A two-dimensional exciton on an ionized donor in a trap: a lower bound from the local energy, built term by term

Particles 1 and 2 move in the xy plane with masses 1 and 1 and charges −1 and 1, around a fixed particle 3 of charge 1. The distances of 1 and 2 from 3 are a and b, and from each other u. Throughout, ∇² stands for Σ∇ᵢ²/mᵢ and ∇f·∇g for Σ∇ᵢf·∇ᵢg/mᵢ, summed over the moving particles. Harmonic traps of frequencies 1 and 3 pull 1 and 2 towards 3. E is the ground-state energy. In units with ħ = 1, in which the Coulomb energy of unit charges at unit distance is 1,
  H = −∇²/2 + V, with V = −1/a + 1/b − 1/u + a²/2 + 9b²/2.
A large variational calculation gives E ≈ 1.38636 (computed). The task is to prove a lower bound without a basis set.

The configurations are |a − b| ≤ u ≤ a + b. The cosines of the triangle's angles at 1, 2 and 3 are c₁ = (a² + u² − b²)/(2au), c₂ = (b² + u² − a²)/(2bu) and c = (a² + b² − u²)/(2ab). The lowest state is unique and has no nodes, so it is a function of a, b and u. With Δ = ∇²,
  |∇a|² = 1, |∇b|² = 1, |∇u|² = 2, ∇a·∇b = 0, ∇a·∇u = c₁, ∇b·∇u = c₂, Δa = 1/a, Δb = 1/b, Δu = 2/u.

The local energy of φ = exp(−S) is
  W = Hφ/φ = V + ΔS/2 − |∇S|²/2.
For any state ψ of this form, integration by parts gives ⟨ψ|H − W|ψ⟩ = ∫|∇ψ − ψ∇φ/φ|²/2 ≥ 0, so E ≥ inf W (Barta's inequality). Here S must be finite inside the region. It may have cusps, but no kink across a surface, which would add a delta function to W. W is concave in the coefficients of S, so optimizing them is a convex problem with one constraint for each configuration, and only a few constraints are active. Adding a multiple of f to S changes W at the rate Δf/2 − ∇S·∇f. It can raise the best bound by at most its coefficient times the sum of these rates, weighted by the active constraints' Lagrange multipliers. Limits are for ε → 0⁺. Where W diverges, the constraint is that its leading coefficient is not negative, and the rates are those of that coefficient. The rates use the printed coefficients. Multipliers and optimized values are only computed. The multipliers add up to 1, apart from those where W diverges, and negligible ones are left out. “Proved” means that W ≥ the bound, with its denominators cleared, was verified rigorously for all configurations by Bernstein subdivision. Proved bounds are rounded down, and the gaps and their percentages come from the bounds and E as printed.

Start with S = αa + βb + γu + δa² + ηb², for which
  W = (α − 2)/(2a) + (β + 2)/(2b) + (γ − 1)/u − γ² + 2δ + 2η + a²/2 + 9b²/2 − (α + 2δa)²/2 − (β + 2ηb)²/2 − γc₁(α + 2δa) − γc₂(β + 2ηb).
With η = 1.5, δ = 0.05, γ = 1, β = −1.17 and α = 2, E ≥ −0.54 is proved, which leaves a gap of 1.9 to the computed E.
At the optimum, the active constraints are:
  (1) a = 0.33, b = 0.76, u = 1.09 (in line on opposite sides of 3): multiplier 0.7
  (2) a = 0.33, b = 0.26, u = 0.07 (in line on the same side of 3): multiplier 0.3
  (3) a = ε, b = 1 + ε, u = 1 (particle 1 at 3, in line on the same side of 3): εW → α/2 − 1, multiplier 3
  (4) a = 0.5 + ε, b = 0.5, u = ε (particles 1 and 2 together): εW → γ − 1, multiplier 0.022

Each new term comes from a scan of simple ones, with constants sized from the variational wave function. Every candidate in turn is added, with all the coefficients roughly optimized, and one is picked by how much of the gap it closes, with a penalty for a long Δf. The other candidates shown are sampled afterwards, favouring those that gain, but leaving out any that beat it or nearly tie. Pairs of the candidates shown are tried too, though some may be skipped. A pair is kept only if it looks clearly better than those tried that include the term picked and have no tiny coefficient. The search also tries dropping a term that it added earlier, or changing any constant in it. These tries are reported only when they are adopted.

Round 1. About 160 candidates are tried for a term ζf, including these:
  f = ln(2 + u²), Δf = 16/(2 + u²)².
  f = a²/(0.5 + b + u)², Δf = 4/(0.5 + b + u)² − 2a²/(b(0.5 + b + u)³) − 4a²/(u(0.5 + b + u)³) − 8ac₁/(0.5 + b + u)³ + 6a²(3 + 2c₂)/(0.5 + b + u)⁴.
  f = u²/(2 + a + b + u), Δf = 8/(2 + a + b + u) − u²/(a(2 + a + b + u)²) − u²/(b(2 + a + b + u)²) − 2u(5 + 2c₁ + 2c₂)/(2 + a + b + u)² + 4u²(2 + c₁ + c₂)/(2 + a + b + u)³.
  f = bu/(0.5 + a + b + u), Δf = 2b/(u(0.5 + a + b + u)) + u/(b(0.5 + a + b + u)) + 2c₂/(0.5 + a + b + u) − bu/(a(0.5 + a + b + u)²) − 2b(3 + c₁ + c₂)/(0.5 + a + b + u)² − u(3 + 2c₂)/(0.5 + a + b + u)² + 4bu(2 + c₁ + c₂)/(0.5 + a + b + u)³.
  f = (u − a)²/(3 + a + u), Δf = −2(u − a)/(a(3 + a + u)) + 4(u − a)/(u(3 + a + u)) + 2(3 − 2c₁)/(3 + a + u) − (u − a)²/(a(3 + a + u)²) − 2(u − a)²/(u(3 + a + u)²) − 4(u − a)/(3 + a + u)² + 2(3 + 2c₁)(u − a)²/(3 + a + u)³.
With all the coefficients optimized again:
  f | rates at (1), (2), (3), (4) | weighted sum | best ζ | bound
  ln(2 + u²) | −2.7, 1.7, 0, 0 | −1.4 | −0.75 | −0.08
  a²/(0.5 + b + u)² | 0.047, −6.6, 0, −0.5 | −2.0 | −0.27 | −0.37
  u²/(2 + a + b + u) | −1.6, 1.2, −0.031, 0 | −0.85 | −1.7 | 0.14
  bu/(0.5 + a + b + u) | −0.97, 1.1, −0.08, 0.33 | −0.58 | no gain (meaning under about 1% of what is left to gain)
  (u − a)²/(3 + a + u) | −0.58, −1.4, −0.28, −0.31 | −1.7 | −0.80 | −0.30
Keep u²/(2 + a + b + u), so that S = αa + βb + γu + δa² + ηb² + ζu²/(2 + a + b + u).
With ζ = −1.6, η = 1.5, δ = 0.07, γ = 1.1, β = −0.42 and α = 2, E ≥ 0.11 is proved, which leaves a gap of 1.3.
At the optimum, the active constraints are:
  (1) a = 0.107, b = 0.544, u = 0.651 (in line on opposite sides of 3): multiplier 0.5
  (2) a = 0.546, b = 0.393, u = 0.153 (in line on the same side of 3): multiplier 0.47
  (3) a = 2, b = 2.3, u = 0.3 (in line on the same side of 3): multiplier 0.03

Round 2. About 160 candidates are tried for a term κf, including these:
  f = (b − u)²/(1 + b + u)³, Δf = 2(b − u)/(b(1 + b + u)³) − 4(b − u)/(u(1 + b + u)³) + 2(3 − 2c₂)/(1 + b + u)³ − 3(b − u)²/(b(1 + b + u)⁴) − 6(b − u)²/(u(1 + b + u)⁴) + 12(b − u)/(1 + b + u)⁴ + 12(3 + 2c₂)(b − u)²/(1 + b + u)⁵.
  f = abu/(0.5 + a + b + u)³.
  f = abu/(5 + a + b + u)³.
  f = (b − u)/(1 + a), Δf = 1/(b(1 + a)) − 2/(u(1 + a)) − (b − u)/(a(1 + a)²) + 2c₁/(1 + a)² + 2(b − u)/(1 + a)³.
  f = (a − b)², Δf = 8 − 2a/b − 2b/a.
With all the coefficients optimized again:
  f | rates at (1), (2), (3) | weighted sum | best κ | bound
  (b − u)²/(1 + b + u)³ | 0.039, 1.3, 0.63 | 0.65 | 0.44 | 0.35
  abu/(0.5 + a + b + u)³ | 0.0037, −0.083, −0.11 | −0.040 | −4.4 | 0.28
  abu/(5 + a + b + u)³ | 0.0029, 0.0012, −0.018 | 0.0015 | 44 | 0.17
  (b − u)/(1 + a) | 2.7, −0.52, −1.3 | 1.1 | 0.68 | 0.50
  (a − b)² | −0.58, 0.91, −1.7 | 0.087 | no gain
Keep (b − u)/(1 + a), so that S = αa + βb + γu + δa² + ηb² + ζu²/(2 + a + b + u) + κ(b − u)/(1 + a).
With κ = 0.7, ζ = −1.7, η = 1.5, δ = −0.08, γ = 1.7, β = −1.1 and α = 2, E ≥ 0.49 is proved, which leaves a gap of 0.90.
At the optimum, the active constraints are:
  (1) a = 0.316, b = 0.587, u = 0.673 (91° apart as seen from 3): multiplier 0.7
  (2) a = 0.559, b = 0.326, u = 0.233 (in line on the same side of 3): multiplier 0.3
  (3) a = ε², b = ε + ε², u = ε (both at 3, in line on the same side of 3): ε²W → α/2 − 1, multiplier 2.2
  (4) a = ε, b = ε + ε², u = ε² (both at 3, in line on the same side of 3): ε²W → γ − κ − 1, multiplier 1
  (5) a = ε, b = 1/ε + ε, u = 1/ε (particle 1 at 3, particle 2 far away, in line on the same side of 3): ε²W → 9/2 − 2η², multiplier 0.11

Round 3. About 160 candidates are tried for a term νf, including these:
  f = b²/(0.5 + a + b + u), Δf = 4/(0.5 + a + b + u) − b²/(a(0.5 + a + b + u)²) − 2b²/(u(0.5 + a + b + u)²) − b(5 + 4c₂)/(0.5 + a + b + u)² + 4b²(2 + c₁ + c₂)/(0.5 + a + b + u)³.
  f = au/(2 + a + b + u), Δf = 2a/(u(2 + a + b + u)) + u/(a(2 + a + b + u)) + 2c₁/(2 + a + b + u) − 2a(3 + c₁ + c₂)/(2 + a + b + u)² − au/(b(2 + a + b + u)²) − u(3 + 2c₁)/(2 + a + b + u)² + 4au(2 + c₁ + c₂)/(2 + a + b + u)³.
  f = ln(0.3 + (b − u)²), Δf = 2(b − u)/(b(0.3 + (b − u)²)) − 4(b − u)/(u(0.3 + (b − u)²)) + 2(3 − 2c₂)/(0.3 + (b − u)²) + 4(2c₂ − 3)(b − u)²/(0.3 + (b − u)²)².
  f = b²/(5 + a + b + u), Δf = 4/(5 + a + b + u) − b²/(a(5 + a + b + u)²) − 2b²/(u(5 + a + b + u)²) − b(5 + 4c₂)/(5 + a + b + u)² + 4b²(2 + c₁ + c₂)/(5 + a + b + u)³.
  f = ln(1 + a + b − u), Δf = 1/(a(1 + a + b − u)) + 1/(b(1 + a + b − u)) − 2/(u(1 + a + b − u)) − 2(2 − c₁ − c₂)/(1 + a + b − u)².
  f = a²/(0.5 + a + b + u), Δf = 4/(0.5 + a + b + u) − a²/(b(0.5 + a + b + u)²) − 2a²/(u(0.5 + a + b + u)²) − a(5 + 4c₁)/(0.5 + a + b + u)² + 4a²(2 + c₁ + c₂)/(0.5 + a + b + u)³.
  f = bu/(1 + b + u)², Δf = 2b/(u(1 + b + u)²) + u/(b(1 + b + u)²) + 2c₂/(1 + b + u)² − 4b(3 + c₂)/(1 + b + u)³ − 2u(3 + 2c₂)/(1 + b + u)³ + 6bu(3 + 2c₂)/(1 + b + u)⁴.
With all the coefficients optimized again:
  f | rates at (1), (2), (3), (4), (5) | weighted sum | best ν | bound
  b²/(0.5 + a + b + u) | −0.015, 1.6, 0, 0, 0 | 0.47 | 1.0 | 0.81
  au/(2 + a + b + u) | −0.24, 0.14, 0, 0, 0 | −0.13 | −0.17 | 0.52
  ln(0.3 + (b − u)²) | 3.3, 16, 0, 0, 0 | 7.1 | 0.052 | 0.71
  b²/(5 + a + b + u) | −0.028, 0.40, 0, 0, 0 | 0.10 | 1.7 | 0.58
  ln(1 + a + b − u) | −0.31, −1.0, 0.5, −1, 0 | −0.42 | −0.47 | 0.64
  a²/(0.5 + a + b + u) | 0.19, −1.4, 0, 0, 0 | −0.29 | −0.53 | 0.63
  bu/(1 + b + u)² | −0.27, −0.35, 0, 0, 0 | −0.29 | −1.5 | 0.78
Keep b²/(0.5 + a + b + u), so that S = αa + βb + γu + δa² + ηb² + ζu²/(2 + a + b + u) + κ(b − u)/(1 + a) + νb²/(0.5 + a + b + u).
With ν = 1, κ = 0.33, ζ = −1.4, η = 1.46, δ = 0.01, γ = 1.34, β = −1.23 and α = 2.09, E ≥ 0.79 is proved, which leaves a gap of 0.60.
At the optimum, the active constraints are:
  (1) a = 0.54, b = 0.31, u = 0.23 (in line on the same side of 3): multiplier 0.42
  (2) a = 0.337, b = 0.624, u = 0.929 (149° apart as seen from 3): multiplier 0.32
  (3) a = 0.072, b = 0.952, u = 0.88 (in line on the same side of 3): multiplier 0.23
  (4) a = 0.92, b = 0.99, u = 0.07 (in line on the same side of 3): multiplier 0.03
  (5) a = 0.6, b = 0.6 + ε, u = ε (particles 1 and 2 together): εW → γ − 5κ/8 − 36ν/289 − 1, multiplier 0.37

Round 4. About 150 candidates are tried for a term τf, including these:
  f = (a − b)²/(0.2 + u), Δf = 2(a − b)/(a(0.2 + u)) − 2(a − b)/(b(0.2 + u)) + 4/(0.2 + u) − 2(a − b)²/(u(0.2 + u)²) + 4(a − b)(c₂ − c₁)/(0.2 + u)² + 4(a − b)²/(0.2 + u)³.
  f = au, Δf = 2a/u + u/a + 2c₁.
  f = bu/(3 + b + u)², Δf = 2b/(u(3 + b + u)²) + u/(b(3 + b + u)²) + 2c₂/(3 + b + u)² − 4b(3 + c₂)/(3 + b + u)³ − 2u(3 + 2c₂)/(3 + b + u)³ + 6bu(3 + 2c₂)/(3 + b + u)⁴.
  f = bu/(1 + b + u)².
With all the coefficients optimized again:
  f | rates at (1), (2), (3), (4), (5) | weighted sum | best τ | bound
  (a − b)²/(0.2 + u) | −3.8, 2.1, −12, 1.9, 0 | −3.6 | −0.086 | 0.97
  au | 0.95, −1.1, 3.6, 9.8, 0.6 | 1.4 | 0.19 | 0.93
  bu/(3 + b + u)² | −0.042, −0.10, −0.072, 0.65, 0.046 | −0.030 | −2.8 | 0.86
  bu/(1 + b + u)² | −0.35, −0.25, −0.17, 2.1, 0.23 | −0.12 | −0.85 | 0.86
Keep (a − b)²/(0.2 + u), so that S = αa + βb + γu + δa² + ηb² + ζu²/(2 + a + b + u) + κ(b − u)/(1 + a) + νb²/(0.5 + a + b + u) + τ(a − b)²/(0.2 + u).
With τ = −0.09, ν = 1.43, κ = 0.5, ζ = −1.4, η = 1.5, δ = 0.06, γ = 1.502, β = −1.74 and α = 2.01, E ≥ 0.94 is proved, which leaves a gap of 0.45.
At the optimum, the active constraints are:
  (1) a = 0.39, b = 0.47, u = 0.62 (92° apart as seen from 3): multiplier 0.72
  (2) a = 0.034, b = 0.787, u = 0.753 (in line on the same side of 3): multiplier 0.09
  (3) a = 0.88, b = 0.26, u = 0.62 (in line on the same side of 3): multiplier 0.09
  (4) a = 0.454, b = 0.469, u = 0.101 (12° apart as seen from 3): multiplier 0.08
  (5) a = 0.7, b = 0.74, u = 0.04 (in line on the same side of 3): multiplier 0.02
  (6) a = ε, b = 1/ε + ε, u = 1/ε (particle 1 at 3, particle 2 far away, in line on the same side of 3): ε²W → 9/2 − 2η², multiplier 0.13

Round 5. About 150 candidates are tried for a term ξf, including these:
  f = abu/(2 + a + b + u)³.
  f = bu/(a + b + u), Δf = −(a⁴ − 2a²b² + 2a²bu − 2a²u² − 2ab³ − au³ − b⁴ + 2b³u)/(abu(a + b + u)²).
  f = b²/(0.5 + b), Δf = 4/(0.5 + b) − 5b/(0.5 + b)² + 2b²/(0.5 + b)³.
  f = ln(0.2 + b), Δf = 5/(b(1 + 5b)²).
  f = abu/(5 + a + b + u)³.
With all the coefficients optimized again:
  f | rates at (1), (2), (3), (4), (5), (6) | weighted sum | best ξ | bound
  abu/(2 + a + b + u)³ | −0.017, 0.15, −0.0018, 0.039, 0.25, 0 | 0.0092 | 4.7 | 0.99
  bu/(a + b + u) | −0.228, −3.31, 0.174, 2.64, 11.3, 0 | −0.0092 | no gain
  b²/(0.5 + b) | 0.23, −1.2, 2.3, 0.33, −1.5, 0 | 0.26 | 0.74 | 1.05
  ln(0.2 + b) | −1.2, −2.1, 4.1, −1.0, −2.6, 0 | −0.82 | −0.20 | 1.06
  abu/(5 + a + b + u)³ | −0.0018, 0.024, −0.00023, 0.0064, 0.041, 0 | 0.0022 | 42 | 1.02
Keep ln(0.2 + b), so that S = αa + βb + γu + δa² + ηb² + ζu²/(2 + a + b + u) + κ(b − u)/(1 + a) + νb²/(0.5 + a + b + u) + τ(a − b)²/(0.2 + u) + ξ ln(0.2 + b).
With ξ = −0.2, τ = −0.09, ν = 1.3, κ = 0.49, ζ = −1.46, η = 1.44, δ = 0.07, γ = 1.49, β = −1.31 and α = 2, E ≥ 1.04 is proved, which leaves a gap of 0.35.
At the optimum, the active constraints are:
  (1) a = 0.34, b = 0.62, u = 0.66 (81° apart as seen from 3): multiplier 0.64
  (2) a = 0.66, b = 0.2, u = 0.46 (in line on the same side of 3): multiplier 0.22
  (3) a = 1.01, b = 1.102, u = 0.092 (in line on the same side of 3): multiplier 0.08
  (4) a = 0.45, b = 0.46, u = 0.15 (19° apart as seen from 3): multiplier 0.04
  (5) a = 0.1, b = 1, u = 0.9 (in line on the same side of 3): multiplier 0.02
  (6) a = ε², b = ε + ε², u = ε (both at 3, in line on the same side of 3): ε²W → α/2 − 1, multiplier 1.9
  (7) a = ε, b = ε + ε², u = ε² (both at 3, in line on the same side of 3): ε²W → γ − κ − 1, multiplier 0.59

Round 6. About 150 candidates are tried for a term θf, including these:
  f = (b − u)²/(1 + b + u), Δf = 2(b − u)/(b(1 + b + u)) − 4(b − u)/(u(1 + b + u)) + 2(3 − 2c₂)/(1 + b + u) − (b − u)²/(b(1 + b + u)²) − 2(b − u)²/(u(1 + b + u)²) + 4(b − u)/(1 + b + u)² + 2(3 + 2c₂)(b − u)²/(1 + b + u)³.
  f = (b − u)²/(3 + b + u)², Δf = 2(b − u)/(b(3 + b + u)²) − 4(b − u)/(u(3 + b + u)²) + 2(3 − 2c₂)/(3 + b + u)² − 2(b − u)²/(b(3 + b + u)³) − 4(b − u)²/(u(3 + b + u)³) + 8(b − u)/(3 + b + u)³ + 6(3 + 2c₂)(b − u)²/(3 + b + u)⁴.
  f = ln(0.05 + (u − a)²), Δf = −2(u − a)/(a(0.05 + (u − a)²)) + 4(u − a)/(u(0.05 + (u − a)²)) + 2(3 − 2c₁)/(0.05 + (u − a)²) + 4(2c₁ − 3)(u − a)²/(0.05 + (u − a)²)².
  f = ln(0.2 + a² + b²), Δf = 8/(0.2 + a² + b²) − 4a²/(0.2 + a² + b²)² − 4b²/(0.2 + a² + b²)².
  f = (a − b)²/(0.3 + a + b)³, Δf = 2(a − b)/(a(0.3 + a + b)³) − 2(a − b)/(b(0.3 + a + b)³) + 4/(0.3 + a + b)³ − 3(a − b)²/(a(0.3 + a + b)⁴) − 3(a − b)²/(b(0.3 + a + b)⁴) + 24(a − b)²/(0.3 + a + b)⁵.
  f = abu/(0.5 + a + b + u)³.
  f = (a − b)²/(1 + a + b)³, Δf = 2(a − b)/(a(1 + a + b)³) − 2(a − b)/(b(1 + a + b)³) + 4/(1 + a + b)³ − 3(a − b)²/(a(1 + a + b)⁴) − 3(a − b)²/(b(1 + a + b)⁴) + 24(a − b)²/(1 + a + b)⁵.
With all the coefficients optimized again:
  f | best θ | bound
  (b − u)²/(1 + b + u) | −0.038 | 1.06
  (b − u)²/(3 + b + u)² | −0.30 | 1.06
  ln(0.05 + (u − a)²) | no gain
  ln(0.2 + a² + b²) | −0.060 | 1.13
  (a − b)²/(0.3 + a + b)³ | 0.0083 | 1.06
  abu/(0.5 + a + b + u)³ | −0.27 | 1.07
  (a − b)²/(1 + a + b)³ | 0.071 | 1.06
Keep ln(0.2 + a² + b²), so that S = αa + βb + γu + δa² + ηb² + ζu²/(2 + a + b + u) + κ(b − u)/(1 + a) + νb²/(0.5 + a + b + u) + τ(a − b)²/(0.2 + u) + ξ ln(0.2 + b) + θ ln(0.2 + a² + b²).
With θ = −0.06, ξ = −0.27, τ = −0.09, ν = 1.3, κ = 0.52, ζ = −1.53, η = 1.41, δ = 0.15, γ = 1.525, β = −1.144 and α = 2, E ≥ 1.12 is proved, which leaves a gap of 0.27.

In all, S = 2a − 1.144b + 1.525u + 0.15a² + 1.41b² − 1.53u²/(2 + a + b + u) + 0.52(b − u)/(1 + a) + 1.3b²/(0.5 + a + b + u) − 0.09(a − b)²/(0.2 + u) − 0.27 ln(0.2 + b) − 0.06 ln(0.2 + a² + b²)
gives E ≥ 1.12. The gap is 14% of the first one. Optimized, all the terms give 1.13, and leaving out one that was added earlier would give:
  without u²/(2 + a + b + u): −0.33
  without (b − u)/(1 + a): 0.66
  without b²/(0.5 + a + b + u): 0.76
  without (a − b)²/(0.2 + u): 1.02
  without ln(0.2 + b): 0.99